LiHe⁴⁺ at a bond length of 1.5 in a trap: a short moment bootstrap, with its complete proof

An electron moves around two fixed nuclei on the z axis: A, of charge 3, at z = −0.75, and B, of charge 2, at z = 0.75. Its distances are a from A, b from B and r from the origin. A harmonic trap of frequency 5 is centred on the origin. E is the ground-state energy. In atomic units, without the constant Coulomb energy between A and B,
  H = −∇²/2 + V, with V = −3/a − 2/b + 25r²/2.
A large variational calculation gives a computed E, which guides the searches but is not used in the proofs. The task is to bound E from both sides without a basis set, by a proof that can be checked by hand.

Use the prolate spheroidal coordinates λ = 2(a + b)/3 and μ = 2(a − b)/3, and let p = λ² − μ², so that λ ≥ 1, −1 ≤ μ ≤ 1 and V = 225(−1 + λ² + μ²)/32 − 20λ/(3p) + 4μ/(3p). The lowest state is unique and has no nodes, so it is a function of λ and μ. With Δ = ∇²,
  |∇λ|² = 16(λ² − 1)/(9p), |∇μ|² = 16(1 − μ²)/(9p), ∇λ·∇μ = 0, Δλ = 32λ/(9p), Δμ = −32μ/(9p).

Let ψ be the lowest state, ⟨X⟩ the mean of X with weight |ψ|², and g = ∇ ln ψ. For any function f, ⟨f(H − E)⟩ = 0, which after integrating by parts reads
  ⟨f|g|²/2 + f(V − E) − Δf/4⟩ = 0.
For any vector field Y, integrating by parts gives
  ⟨Y·g + div Y/2⟩ = 0,
where div(h∇v) = ∇h·∇v + hΔv. Here Y and ∇f must stay bounded near the charges, have no jumps, and grow at most like a power, so that no boundary term is left. The bootstrap keeps a few of these identities, forgets that they come from a wave function, and allows any probability distribution of the configuration and of g that satisfies them. The bound is the lowest energy of any allowed distribution. An identity that this distribution already satisfies can't improve it alone. One that it violates may not either, if other distributions tie with it. To prove a bound, add the identities with multipliers, so that f and Y become sums. Completing the square in g gives
  ⟨f(V − E) − Δf/4 + div Y/2 − |Y|²/(2f)⟩ ≤ 0, provided that f ≥ 0.
So if the function in these brackets is nowhere negative with E₀ in place of E, then (E − E₀)⟨f⟩ ≥ 0, and E ≥ E₀. “Proved” means that this was verified rigorously for all configurations by Bernstein subdivision. Proved bounds are rounded outwards. Limits are for ε → 0⁺, and a vanishing probability can still add to a mean that is large there. The distributions are rounded, so they meet even the kept identities only to within about 3% of their terms.

Each round scans a list of 18 simple identities for single additions, taking each f with its matching Y. It also looks for groups, by adding all the identities up to some degree and, if they gain, dropping the least useful in turn. It sets aside additions that gain too little, are numerically doubtful, or would bring more than 6 new identities or 11 in all. Of the rest it keeps the one with the largest estimate of ln(old gap/new gap)/(n + 1), even if another has a better bound. Here n is the number of identities added, and the gap is to the computed E. Any other additions shown are picked afterwards, and only if their bounds are worse and don't nearly tie. The tests on the distributions also come afterwards, and play no part in the choice.

Start with (1) and (2):
  (1) f = 1: ⟨|g|²⟩/2 + 225⟨−1 + λ² + μ²⟩/32 − 20⟨λ/p⟩/3 + 4⟨μ/p⟩/3 − E = 0.
  (2) Y = ∇λ: ⟨∇λ·g⟩ + 16⟨λ/p⟩/9 = 0.
With f = 1 and Y = 4.7∇λ, E ≥ −8.7 is proved.
The allowed distribution with the lowest energy is about this one (computed), which no wave function has:
  probability 1 at λ = 1.112, μ = −1 (on the axis, 0.084 from A), with g = −4.7∇λ

Round 1. Some of the candidate identities, tested on this distribution with E = −8.7:
  (3) Y = μ∇μ: ⟨μ∇μ·g⟩ + 8⟨1/p⟩/9 − 8⟨μ²/p⟩/3 = 0.
    Here the left side is 0 + 3.8 − 11.3 ≈ −7.5.
  (4) Y = μ∇λ: ⟨μ∇λ·g⟩ + 16⟨λμ/p⟩/9 = 0.
    Here the left side is 8.36 − 8.36 ≈ 0.00.
  (5) f = μ: ⟨μ|g|²⟩/2 + 8⟨μ/p⟩/9 − 20⟨λμ/p⟩/3 + 4⟨μ²/p⟩/3 + 225⟨μ(−1 + λ² + μ²)⟩/32 − E⟨μ⟩ = 0.
    Here the left side is −19.6 − 3.8 + 31.3 + 5.6 − 8.7 − 8.7 ≈ −3.9.
  (6) f = λ: ⟨λ|g|²⟩/2 − 8⟨λ/p⟩/9 − 20⟨λ²/p⟩/3 + 225⟨λ(−1 + λ² + μ²)⟩/32 + 4⟨λμ/p⟩/3 − E⟨λ⟩ = 0.
    Here the left side is 21.8 − 4.2 − 34.9 + 9.7 − 6.3 + 9.7 ≈ −4.2.
  (7) Y = λ∇λ: ⟨λ∇λ·g⟩ + 8⟨λ²/p⟩/3 − 8⟨1/p⟩/9 = 0.
    Here the left side is −9.3 + 13.9 − 3.8 ≈ 0.8.
  (8) Y = ∇μ: ⟨∇μ·g⟩ − 16⟨μ/p⟩/9 = 0.
    Here the left side is 0 + 7.52 ≈ 7.52.
Adding identities to those kept so far would give (computed):
  (3): E ≥ −1.5
  (4): no gain (meaning under about 1% of what is left to gain)
  (4) and (5): E ≥ −7.1
  (6) and (7): E ≥ −6.9
  (8): E ≥ −3.4
Keep (3). With f = 1 and Y = 3.8∇λ − 1.06μ∇μ, E ≥ −1.55 is proved.
The allowed distribution with the lowest energy is about this one (computed), which no wave function has:
  probability 0.9 at λ = 1.14, μ = −0.1 (0.78 from A), with g = −3.8∇λ − 0.11∇μ
  probability 0.1 at λ = 1.14, μ = −1 (on the axis, 0.11 from A), with g = −3.8∇λ − 1.1∇μ

Round 2. Some of the candidate identities, tested on this distribution with E = −1.55:
  (4) as above.
    Here the left side is 0.817 − 0.818 ≈ −0.001.
  (7) as above.
    Here the left side is −2.38 + 3.58 − 0.92 ≈ 0.28.
  (9) Y = λ∇μ: ⟨λ∇μ·g⟩ − 16⟨λμ/p⟩/9 = 0.
    Here the left side is −0.154 + 0.818 ≈ 0.664.
  (8) as above.
    Here the left side is −0.135 + 0.717 ≈ 0.582.
Adding identities to those kept so far would give (computed):
  (4): no gain
  (7): E ≥ −0.89
  (9): E ≥ −1.37
  (8): E ≥ −1.37
Keep (7). With f = 1 and Y = (1.3 + 2.4λ)∇λ − 0.82μ∇μ, E ≥ −0.93 is proved.
The allowed distribution with the lowest energy is about this one (computed), which no wave function has:
  probability 0.79 at λ = 1.246, μ = −0.09 (0.87 from A), with g = −4.29∇λ − 0.074∇μ
  probability 0.21 at λ = 1, μ = −0.1 (between A and B, 0.68 from A), with g = −3.7∇λ − 0.082∇μ
  probability 0.72ε at λ = 1, μ = ε − 1 (at A), with g = −3.7∇λ − 0.82∇μ

Round 3. Some of the candidate identities, tested on this distribution with E = −0.93:
  (9) as above.
    Here the left side is −0.114 + 0.780 ≈ 0.666.
  (8) as above.
    Here the left side is −0.097 + 0.760 ≈ 0.663.
  (5) as above.
    Here the left side is −0.42 − 0.38 + 2.92 + 0.49 − 0.28 − 0.09 ≈ 2.24.
  (4) as above.
    Here the left side is 0.194 − 0.780 ≈ −0.586.
  (10) Y = μ²∇μ: ⟨μ²∇μ·g⟩ + 16⟨μ/p⟩/9 − 32⟨μ³/p⟩/9 = 0.
    Here the left side is −0.0008 − 0.76 + 1.28 ≈ 0.52.
Adding identities to those kept so far would give (computed):
  (9): E ≥ −0.76
  (8): E ≥ −0.70
  (4) and (5): no gain
  (10): E ≥ −0.56
Keep (10). The optimum is near f = 1 and Y = (1.19 + 2.45λ)∇λ + (0.75μ² − 0.113μ)∇μ.
The search goes on, and adds identities in one more round. A short proof is then sought for each round in turn, from the last back, and this is the latest round that gives one. The best bound proved along the way, by Bernstein subdivision, is E ≥ −0.34, with f = 1 + 0.64μ and Y = (1.1 + 2.5λ + 0.7μ + 1.6λμ)∇λ + (0.4 + 0.31μ + 0.58μ²)∇μ.

For a short proof, settle for E₀ = −0.7. Try larger and larger scales for the multipliers, rounding them to whole numbers one at a time and optimizing the rest again. The shortest proof found has f = 8 and Y = (9 + 20λ)∇λ + (6μ² − μ)∇μ. Then
  Δf = 0
  div Y = −16(7 − 6λ − 4μ − 20λ² − μ² + 8μ³)/(3p)
  |Y|² = 16(9 + 20λ)²(λ² − 1)/(9p) + 16(1 − μ²)(6μ² − μ)²/(9p)
  U = f(V − E₀) − Δf/4 + div Y/2 = −(160(7 + 14λ − 8μ − 20λ² − μ² + 8μ³) + 3p(1013 − 1125λ² − 1125μ²))/(60p)
No term of f is negative, so it remains to show that 2fU ≥ |Y|². Multiply by D = 90(λ² − μ²), which is positive:
  2DU = −3360 − 6720λ + 3840μ + 483λ² + 9597μ² − 3840μ³ + 10125λ⁴ − 10125μ⁴
  D|Y|² = −12960 − 57600λ − 51040λ² + 160μ² + 57600λ³ − 1920μ³ + 64000λ⁴ + 5600μ⁴ + 1920μ⁵ − 5760μ⁶
  N = D(2fU − |Y|²) = −13920 + 3840λ + 30720μ + 54904λ² + 76616μ² − 57600λ³ − 28800μ³ + 17000λ⁴ − 86600μ⁴ − 1920μ⁵ + 5760μ⁶
Put λ = 1 + w and μ = 1 − 2v, with 0 ≤ v ≤ 1 and w ≥ 0. Then
  N = 447776v + 8848w − 1848736v² − 15896w² + 2233600v³ + 10400w³ − 156800v⁴ + 17000w⁴ − 1044480v⁵ + 368640v⁶
    = 46664v(1 − v)(3 − 5v)² + 80v(1 − 2v)²(1 − v)²(139 + 1099v) + 160w(3 − 5w)²(5 + 2w) + 16960v⁵(1 − v)² + 40v(1 − v)³(417 + 424v³) + 1648w + 5224w² + 9000w⁴
In the final forms, every term is a product of squares and of factors that are nonnegative in the allowed ranges, so N ≥ 0 everywhere, and E ≥ −0.7.

For an upper bound, try ψ = P exp(−S), with S = αλ and P a polynomial. With the parameters optimized (computed), a constant polynomial gives 0.69.
For one more term in it, 11 candidates are tried. The best, and a few of those that do clearly worse, would give:
  μ: 0.43
  λμ: 0.45
  λ: 0.64
  λ³: 0.64
  λ²: 0.64
Keep μ.

Take S = 13λ/3 and P = 2 − μ. By the variational principle E ≤ ⟨WP² + |∇P|²/2⟩/⟨P²⟩, where ⟨X⟩ is now the mean of X with weight exp(−2S). Here
  W = V + ΔS/2 − |∇S|²/2 = 1352/(81p) − 225/32 + 28λ/(27p) + 4μ/(3p) − 1352λ²/(81p) + 225λ²/32 + 225μ²/32
  P² = 4 − 4μ + μ²
  |∇P|²/2 = 8(1 − μ²)/(9p)
The volume element is proportional to λ² − μ², with μ from −1 to 1 and λ from 1 to ∞. Every integrand is then a polynomial times exp(−kλ), and the integrals Aₙ of λⁿ exp(−kλ) obey Aₙ = A₀ + nAₙ₋₁/k.
With the exact means, ⟨P²⟩ ≈ 4.237 and ⟨WP² + |∇P|²/2⟩ ≈ 1.842, which proves E ≤ 0.44.

Together, −0.7 ≤ E ≤ 0.44, a window of 1.14.